A local average in the hard-core lattice gas on a three-dimensional net with coordination 6

The infinite net has sites A, B, C and D in each cell (x,y,z). The bonds are A–A(0,0,1), A–B, A–B(−1,0,0), A–C, A–D(−1,−1,0), B–B(0,0,1), B–C, B–D, C–C(0,0,1), C–D, C–D(−1,0,0), D–D(0,0,1) and their translates, where a bare letter means cell 0. Each site holds n = 0 or 1 particles. The Boltzmann weight has a factor (1 − nᵢnⱼ) for each bond and (1/2)^nᵢ for each site. Bound ⟨nᵢ⟩ on site C, averaged over the lattice's symmetries, in any periodic Gibbs state.

Bounds are rounded outwards (lower ones down, upper ones up), and the gaps between them come from the printed numbers.

Averaging over lattice symmetries keeps a state Gibbs. In a Gibbs state any finite set of free sites has Boltzmann probabilities given its boundary (the Dobrushin–Lanford–Ruelle equations), but the boundary's distribution is unknown. So any quantity's average lies between its least and greatest conditional mean, and terms that average to zero by symmetry may be added to it first. The tables give these conditional means, with one boundary state for each distinct row of means, and in each ⟨X⟩ is the wanted average. Boundary states that break an exclusion, or leave the free sites no allowed state, cannot occur and are left out.

Let site 0 = B be free, with the boundary 1 = A, 2 = A(1,0,0), 3 = B(0,0,1), 4 = B(0,0,−1), 5 = C, 6 = D. Take X = n₀ and Y = (n₃ + n₄)/2. By symmetry ⟨X⟩ = ⟨Y⟩.
boundary | odds 0:1 | X | Y | X − (X − Y) | X − (1/4)(X − Y)
000000 | 2:1 | 1/3 | 0 | 0 | 1/4
000001 | 1:0 | 0 | 0 | 0 | 0
000100 | 1:0 | 0 | 1/2 | 0.500 | 0.125
001100 | 1:0 | 0 | 1 | 1.000 | 1/4
X − (X − Y) is least at 000000 and 000001, so ⟨X⟩ ≥ 0. X − (1/4)(X − Y) is greatest at 000000 and 001100, so ⟨X⟩ ≤ 1/4.

Let sites 0 = B and 1 = C be free, with the boundary 2 = A, 3 = A(1,0,0), 4 = B(0,0,1), 5 = B(0,0,−1), 6 = D, 7 = C(0,0,1), 8 = C(0,0,−1), 9 = D(−1,0,0). Take X = (n₀ + n₁)/2 and Y = (n₄ + n₅ + n₇ + n₈)/4. By symmetry ⟨X⟩ = ⟨Y⟩.
boundary | odds 00:01:10 | X | Y | X − (X − Y) | X − (1/7)(X − Y)
00000000 | 2:1:1 | 1/4 | 0 | 0 | 3/14
00000001 | 2:0:1 | 1/6 | 0 | 0 | 0.143
00000010 | 2:0:1 | 1/6 | 1/4 | 0.250 | 0.179
00000110 | 2:0:1 | 1/6 | 1/2 | 0.500 | 3/14
00001000 | 1:0:0 | 0 | 0 | 0 | 0
00001010 | 1:0:0 | 0 | 1/4 | 0.250 | 0.036
00001110 | 1:0:0 | 0 | 1/2 | 0.500 | 0.071
X − (X − Y) is least at 00000000, 00000001 and 00001000, so ⟨X⟩ ≥ 0. X − (1/7)(X − Y) is greatest at 00000000 and 00000110, so ⟨X⟩ ≤ 3/14.

Using every such identity gives a linear program for the boundary states' probabilities. Each row below adds one set of free sites, which replaces any that it contains. Gaps are relative to |⟨nᵢ⟩|, which is 0.135 at the last row's midpoint.
region added | unknowns | ⟨nᵢ⟩ ≥ | ⟨nᵢ⟩ ≤ | gap | time
each single site | 66 | 0.055 | 0.239 | 136% | 0.03 s
B, C | 88 | 0.055 | 0.201 | 108% | 0.03 s
A, B | 196 | 0.085 | 0.184 | 73% | 0.06 s
A, C | 304 | 0.098 | 0.168 | 52% | 0.1 s
B, C, B(0,0,1) | 720 | 0.106 | 0.158 | 39% | 0.8 s
A, B, C | 708 | 0.110 | 0.154 | 33% | 0.6 s
B, C, B(0,0,1), C(0,0,1) | 432 | 0.110 | 0.154 | 33% | 0.1 s
B, C, B(0,0,1), C(0,0,1), B(0,0,2), C(0,0,2) | 1,732 | 0.117 | 0.153 | 27% | 3 s

In row 6, the range is [0.000, 0.334] from one region and its own symmetries alone, [0.083, 0.185] with identities between single sites and [0.107, 0.196] with some of those between pairs. The largest shifts, in total variation, that each neighbour alone can cause in a site's distribution sum to as much as 6×1/3 = 2.00, so Dobrushin's criterion does not apply. With the weight (1/2)^(nᵢ) changed to w^(nᵢ), row 6 gives [0.083, 0.096] at w = 1/5, [0.100, 0.127] at w = 1/3, [0.115, 0.174] at w = 2/3 and [0.118, 0.188] at w = 4/5.